Quantum Max Cut on a graph with 6 vertices and 8 edges, with weights

On 6 qubits, hᵢⱼ = (1 − SWAPᵢⱼ)/2 projects on a singlet. Bound the top eigenvalue λ of Σ w hᵢⱼ over the 8 edges:
w = 3 on 3–4, 4–5, 4–6
w = 2 on 2–4
w = 1 on 1–2, 2–3, 2–5, 2–6

Bounds are rounded outwards (lower ones down, upper ones up). Percentages come from the printed bounds, and the share of λ that the matching achieves is rounded down.

Any state's score bounds λ from below. A maximum cut, {1,3,5,6} | {2,4}, misses 2–4, and scores 13/2 as a product state. Singlets on the matching 1–2, 4–6 leave 1/4 on the other edges, and score 4 + 11/4 = 6.75.

From above, a star of d edges has Σh ≤ (d+1)/2, so the positive parts of 2⟨h⟩ − 1 form a fractional matching. Its dual, yᵢ + yⱼ ≥ w with y = 3 on {4} and 1 on {2} (0 elsewhere), gives λ ≤ (15 + 4)/2 = 9.5.

Squares of Hermitian operators are nonnegative, and expand by h² = h and {hᵢⱼ, hᵢₖ} = (hᵢⱼ + hᵢₖ − hⱼₖ)/2.
  (8 − 5h₁₂ − 2(h₂₃ + h₂₅ + h₂₆))² = 64 − 40h₁₂ − 19(h₂₃ + h₂₅ + h₂₆) − 5(h₁₃ + h₁₅ + h₁₆) − 2(h₃₅ + h₃₆ + h₅₆), weight 6
  (10 − 3h₂₄ − 5(h₃₄ + h₄₅ + h₄₆))² = 100 − 28.5h₂₄ − 42.5(h₃₄ + h₄₅ + h₄₆) − 7.5(h₂₃ + h₂₅ + h₂₆) − 12.5(h₃₅ + h₃₆ + h₅₆), weight 17
The weighted sum is ≥ 0, with constant 6×64 + 17×100 = 2084. Dropping non-edges, each coefficient of −h should reach 241w:
  1–2: 6×40 = 240, short by 1
  2–3, 2–5, 2–6: 6×19 + 17×7.5 = 241.5
  2–4: 17×28.5 = 484.5
  3–4, 4–5, 4–6: 17×42.5 = 722.5, short by 0.5 each
Since h ≤ 1, λ ≤ (2084 + 2.5)/241 < 8.6577.

Diagonalization certifies 8.56097 ≤ λ ≤ 8.56098. Measured from the lower end, the stars are 11% off and these squares 1.1%. At level k of a hierarchy, a semidefinite program finds the best sum of squares of degree-k polynomials in Paulis or swaps:
  Pauli level 1 (7 moments): λ ≤ 12.0001, 40% off
  swap level 1 (19 moments): λ ≤ 8.5666, 0.066% off
  Pauli level 2 (19 moments): λ ≤ 8.56098, <0.001% off
  swap level 2 (23 moments): λ ≤ 8.56098, <0.001% off

Uncertified ⟨h⟩ at swap level 1 (in brackets, the top eigenstate), for one edge of each symmetry class: 0.77 (0.76) on 1–2, 0.54 (0.54) on 2–3, 0.10 (0.09) on 2–4, 0.66 (0.67) on 3–4.

Total spin 3 scores 0. For each lower total spin S, the top eigenvalue, and its bound from swap level 1 with ⟨hS²⟩ = S(S+1)⟨h⟩ imposed:
  S = 2, irrep [5,1], dimension 6 − 1 = 5: x/2 ≈ 6.944, where x³ − 22x² + 120x − 102 = 0; bound 6.945
  S = 1, irrep [4,2], dimension 15 − 6 = 9: x/2 ≈ 8.561, where x³ − 38x² + 448x − 1550 = 0; bound 8.562
  S = 0, irrep [3,3], dimension 20 − 15 = 5: 8; bound 8.001
Only S = 1 has a bound reaching λ.

By the printed squares alone, the matching achieves 6.75/8.6577 ≥ 77.9% of λ.